Order of two Bloch levels at Γ in a monoclinic lattice with space group P2₁/c

A particle in the infinite continuum has H = −∇² + V, with

V = 0.5 C₁ + 0.4 C₂ − 0.6 C₃
C₁ = cos x
C₂ = sin x sin y
C₃ = cos(x − z) cos y

The coordinates are the phases bᵢ·r of the cell's reciprocal basis, so ∇² = ∂x² + 0.5∂x∂z + 0.75∂y² + 2∂z², with energies in units of ħ²b₁²/2m. Reciprocal vectors G = (h, j, l) have integer entries, and |G|² = h² + 0.5hl + 0.75j² + 2l².

At Bloch vector k = (0, 0, 0), sector A is even under (x, y, z) → (−x, −y, −z), and odd under (x, −y + π, z + π). Sector B is even under (x, −y + π, z + π), and odd under (−x, −y, −z). Bound their lowest levels, E_A and E_B, and Δ = E_B − E_A.

Bounds are rounded outwards (lower ones down, upper ones up). Percentages, and bounds on Δ for this V, come from the printed numbers.

Term by term V ≥ −(0.5×1 + 0.4×1 + 0.6×1) = −1.5, and subdividing the cell proves V ≥ v = −1.11.

Sector A has symmetrized waves of kinetic energy 0.75, 1.75, 2, …, of which eleven are needed.

function | kinetic energy t | mean square
f₁ = cos y | 0.75 | 1/2
f₂ = cos x cos y | 1.75 | 1/4
f₃ = cos z | 2 | 1/2
f₄ = cos(x − z) | 2.5 | 1/2
f₅ = sin x sin 2y | 4 | 1/4
f₆ = cos 2x cos y | 4.75 | 1/4
f₇ = cos(2x − z) | 5 | 1/2
f₈ = cos 2y cos z | 5 | 1/4
f₉ = cos(x − z) cos 2y | 5.5 | 1/4
f₁₀ = sin 2x sin 2y | 7 | 1/4
f₁₁ = cos(2x − z) cos 2y | 8 | 1/4

C₁f₁ = f₂
C₂f₁ = (1/2) f₅
C₃f₁ = (1/2) f₄ + (1/2) f₉
Vf₁ = 0.5 f₂ − 0.3 f₄ + 0.2 f₅ − 0.3 f₉
C₁f₂ = (1/2) f₁ + (1/2) f₆
C₂f₂ = (1/4) f₁₀
C₃f₂ = (1/4) f₃ + (1/4) f₇ + (1/4) f₈ + (1/4) f₁₁
Vf₂ = 0.25 f₁ − 0.15 f₃ + 0.25 f₆ − 0.15 f₇ − 0.15 f₈ + 0.1 f₁₀ − 0.15 f₁₁

So f₁ has energy θ = 0.75, and squared couplings (after normalization) w₂ = 0.5²/2 = 0.125, w₄ = 0.3² = 0.09, w₅ = 0.2²/2 = 0.02 and w₉ = 0.3²/2 = 0.045. Orthogonal to f₁ and f₂, H ≥ t + v ≥ 2 − 1.11 = 0.89. So E = 0.511 is a lower bound if the Schur complement of H − E on f₁ and f₂ is nonnegative. Each other function lowers that by at most the product of its couplings over t + v − E, which leaves 1/2 × [[a, b], [b, c]], with
a = 0.239 − 0.09/0.879 − 0.02/2.379 − 0.045/3.879 ≥ 0.1166
c = 0.6195 − 0.0225/0.379 − 0.03125/3.129 − 0.03375/3.379 − 0.005/5.379 − 0.01125/6.379 ≥ 0.5374
b = 0.25
As a > 0 and ac ≥ b², E_A ≥ 0.511. From above, f₁ + u f₂ has energy (0.75 + 0.5 u + 0.875 u²)/(1 + 0.5 u²), and u = −0.45 gives E_A ≤ 0.638.

Sector B starts at t = 0.75, 1, 1.75, …, of which nine are needed.

function | t | mean square
g₁ = sin y | 0.75 | 1/2
g₂ = sin x | 1 | 1/2
g₃ = cos x sin y | 1.75 | 1/4
g₄ = cos y sin z | 2.75 | 1/4
g₅ = sin 2x | 4 | 1/2
g₆ = sin x cos 2y | 4 | 1/4
g₇ = cos 2x sin y | 4.75 | 1/4
g₈ = cos(x − z) sin 2y | 5.5 | 1/4
g₉ = sin(2x − z) cos y | 5.75 | 1/4

C₁g₁ = g₃
C₂g₁ = (1/2) g₂ − (1/2) g₆
C₃g₁ = (1/2) g₈
Vg₁ = 0.2 g₂ + 0.5 g₃ − 0.2 g₆ − 0.3 g₈
C₁g₂ = (1/2) g₅
C₂g₂ = (1/2) g₁ − (1/2) g₇
C₃g₂ = (1/2) g₄ + (1/2) g₉
Vg₂ = 0.2 g₁ − 0.3 g₄ + 0.25 g₅ − 0.2 g₇ − 0.3 g₉

Here θ = 0.75, and w₂ = 0.2² = 0.04, w₃ = 0.5²/2 = 0.125, w₆ = 0.2²/2 = 0.02 and w₈ = 0.3²/2 = 0.045. Keeping g₁ and g₂, with E = 0.299 below 1.75 − 1.11:
a = 0.451 − 0.125/0.341 − 0.02/2.591 − 0.045/4.091 ≥ 0.0657
c = 0.701 − 0.045/1.341 − 0.0625/2.591 − 0.02/3.341 − 0.045/4.341 ≥ 0.6269
b = 0.2
As a > 0 and ac ≥ b², E_B ≥ 0.299. From above, g₁ + u g₂ has energy (0.75 + 0.4 u + u²)/(1 + u²), and u = −0.55 gives E_B ≤ 0.640.

So far −0.339 ≤ Δ ≤ 0.129, which leaves the order open. Now let P project on a sector's n functions of least kinetic energy, listed above or not. Ritz's upper bound ignores the rest. Schur's lower bound keeps the couplings to them, but lowers V to −1.11 among them. Aronszajn's lowers W = V + 1.11 ≥ 0 to WP(PWP)⁻¹PW, and also bounds the second level, which Temple's inequality needs.

sector | n | Ritz (upper) | Schur | Aronszajn | Temple | (upper − best lower)/splitting | time
A | 1 | 0.75 | 0.29 | 0.37 | −1.26 | 1061% | 5 ms
A | 3 | 0.64 | 0.50 | 0.52 | 0.44 | 335% | 5 ms
A | 7 | 0.588 | 0.562 | 0.563 | 0.511 | 70% | 4 ms
A | 16 | 0.5694 | 0.5682 | 0.5683 | 0.5628 | 3.1% | 5 ms
A | 36 | 0.568447 | 0.568435 | 0.568435 | 0.568320 | 0.033% | 8 ms
A | 80 | 0.56843669 | 0.56843653 | 0.56843653 | 0.56843384 | 0.00045% | 16 ms
B | 1 | 0.75 | −0.17 | −0.13 | no bound | 2456% | 5 ms
B | 3 | 0.556 | 0.522 | 0.524 | 0.353 | 89% | 5 ms
B | 7 | 0.543 | 0.530 | 0.530 | 0.443 | 36% | 4 ms
B | 17 | 0.53300 | 0.53254 | 0.53255 | 0.52678 | 1.3% | 6 ms
B | 38 | 0.5326101 | 0.5326056 | 0.5326056 | 0.5324814 | 0.013% | 7 ms
B | 85 | 0.53260595 | 0.53260593 | 0.53260593 | 0.53260566 | 5.6×10⁻⁵% | 18 ms

Hence −0.03583076 ≤ Δ ≤ −0.03583058, and B is lower. Among all the levels at this k (uncertified), E_A is band 3 and E_B is band 2.

First-order perturbation theory gives Δ = 0, missing the splitting. Second order gives 0.75 − 0.125/1 − 0.09/1.75 − 0.02/3.25 − 0.045/4.75 ≈ 0.5579 for A, which is provably too low, by about 29% of |Δ|. For B it gives 0.75 − 0.04/0.25 − 0.125/1 − 0.02/3.25 − 0.045/4.75 ≈ 0.4494, which is provably too low, by about 232% of |Δ|.

With λV in place of V, the two unrounded second-order sums predict Δ ≈ −0.10857 λ².

λ | predicted | certified Δ
−1 | −0.109 | [−0.0359, −0.0358]
0.25 | −0.00679 | [−0.00616, −0.00615]
0.5 | −0.0271 | [−0.0192, −0.0191]
1 | −0.109 | [−0.0359, −0.0358]
2 | −0.434 | [0.0118, 0.0119]
4 | −1.74 | [0.274, 0.275]

By continuity the two levels cross between λ = 1 and 2.